Extended Bose–Hubbard model on the two-sublattice bcc lattice at filling 1

Each site of the infinite two-sublattice bcc lattice (A sites at the corners of cubes and B sites at their centres) holds any number of bosons, n = b†b. An A site (1/2 of all) has 8 neighbours, and a B site has 8 neighbours.
H = −Σ_⟨ij⟩ K_ij + (2/3) Σ_⟨ij⟩ n_i n_j + Σ u_i, with K_ij = b_i†b_j + h.c. and u = 3n(n − 1), to which B sites add 3n.
Bound e, the lowest energy per site at mean density ⟨n⟩ = 1.

Bounds and percentage ranges are rounded outwards (lower ends down, upper ends up). Gaps and other percentages come from the printed numbers.

Anderson's bound writes H as a sum of overlapping cluster Hamiltonians h, each at least its lowest level. Single bonds need no chemical potential here. Each h conserves N = Σ n, so small N can be diagonalized (levels at or near the minimum are rounded down, to certified floors). For the tail of large N, h is bounded by a sum of one-site floors, since ±K_ij ≤ n_i + n_j, and n_i n_j ≥ 0.
A bond, from A to B, has h = −K₁₂ + (2/3)n₁n₂ + (1/8)u₁ + (1/8)u₂. On |0, 2⟩, |1, 1⟩, |2, 0⟩ it is [3/2, −√2, 0; −√2, 25/24, −√2; 0, −√2, 3/4]. For N = 0…5 the lowest levels are 0, −0.83, −0.9506, −0.362, 0.936, 2.942. For whole n the floor is 0.375n² − 1.375n ≥ n − 3.75 on A and 0.375n² − n ≥ n − 2.625 on B, so h ≥ N − 6.375, which is at least −0.375 from N = 6 on. So e ≥ 4 × (−0.9506) ≥ −3.803.

For the star of bonds around an A site, let h be 0.64u − 1.88n at the centre, plus the mean of 0.83u − 2.97n − 5.52K + (296/75)n n_centre over its 8 neighbours. For N = 0…10 the lowest levels are 0, −3.123, −4.687, −5.651, −6.275, −6.666, −6.877, −6.9405, −6.877, −6.699, −6.416, and none is below −6.034 from there to N = 33. For whole n the floor is 1.92n² − 9.32n ≥ 1.2n − 14.28 on the centre and 0.31125n² − 1.06125n ≥ 1.2n − 4.065 on each of 8 tips, so h ≥ 1.2N − 46.8, which is at least −6 from N = 34 on.
For the star of bonds around a B site, let h be 0.17u + 0.37n at the centre, plus the mean of 0.36u − 0.72n − 2.48K + (104/75)n n_centre over its 8 neighbours. For N = 0…12 the lowest levels are 0, −0.607, −1.085, −1.468, −1.776, −2.02, −2.207, −2.343, −2.432, −2.4755, −2.4751, −2.432, −2.348, and none is below −2.223 from there to N = 32. For whole n the floor is 0.51n² − 2.11n ≥ 0.42n − 3.02 on the centre and 0.135n² − 0.535n ≥ 0.42n − 1.66 on each of 8 tips, so h ≥ 0.42N − 16.3, which is at least −2.44 from N = 33 on.
The stars add up to H with u replaced by u − 2.6n, so e ≥ 2.6 + 1/2 × (−6.9405) + 1/2 × (−2.4755) ≥ −2.108.

Trial states bound e from above. The best Gutzwiller product of one-site states that was found has probabilities P(0), P(1), … ≈ 0.184, 0.479, 0.276, 0.056, 0.005, <0.001, … with |⟨b⟩| = 1.06 on A, and 0.400, 0.441, 0.139, 0.019, 0.001, <0.001, … with |⟨b⟩| = 0.87 on B. From its unrounded amplitudes, on-site energy 3.21, neighbours' interaction 2.5383 and hopping −7.3828 give e ≤ −1.634. Products of clusters of 2 sites, holding 1/8 of the bonds, give −1.650. Those of 4 sites, holding 1/4 of the bonds, give −1.667.

In the table, a cluster's bonds first have equal weights within a class, each with its share of its ends. Then each u, n, K_ij and n_i n_j gets its own weight. The chemical potential is optimized for every entry. Sectors up to the listed N are certified one by one, on symmetric states, which hold the lowest level by Perron–Frobenius. An asterisk means that the tail's floor is reached, so a higher N could do better. Gaps from the reweighted bounds to −1.667 are relative to T = 7.38, the size of the hopping energy in the cluster product.
clusters | sites | N ≤ | states in the largest sector | e ≥ (equal) | e ≥ (reweighted) | gap | seconds
bonds | 2 | 24 | 25 | −3.803 | −3.803 | 29% | 0.09
4-rings | 4, 4, 4 | 12 | 140 | −2.701 | −2.701 | 14% | 0.4
stars | 9, 9 | 32 | 21402 | −2.317* | −2.108* | 6.0% | 20

For the stars, leaving the weights of n, of u or of the bonds unoptimized gives −2.129, −2.177 or −2.120. With all weights free, also making equivalent sites agree on every P(n) up to n = 4 gives −2.049. Thus −2.049 ≤ e ≤ −1.667, and the Gutzwiller bound is too high by 0.44% to 5.7% of T.

With the hopping scaled by s, using reweighted 4-rings:
s | e ≥ | Gutzwiller e ≤ | its largest |⟨b⟩|
1/4 | 2.476 | 2.979 | 0.75
1/2 | 0.970 | 1.813 | 1.07
3/4 | −0.821 | 0.168 | 1.07
5/4 | −4.624 | −3.507 | 1.05
3/2 | −6.570 | −5.418 | 1.05
2 | −10.498 | −9.298 | 1.04
As e is concave in s, the true hopping energy at s = 1 is at least (−10.498 + 1.667)/1 = −8.831 and at most (−1.667 − 2.476)/0.75 = −5.524.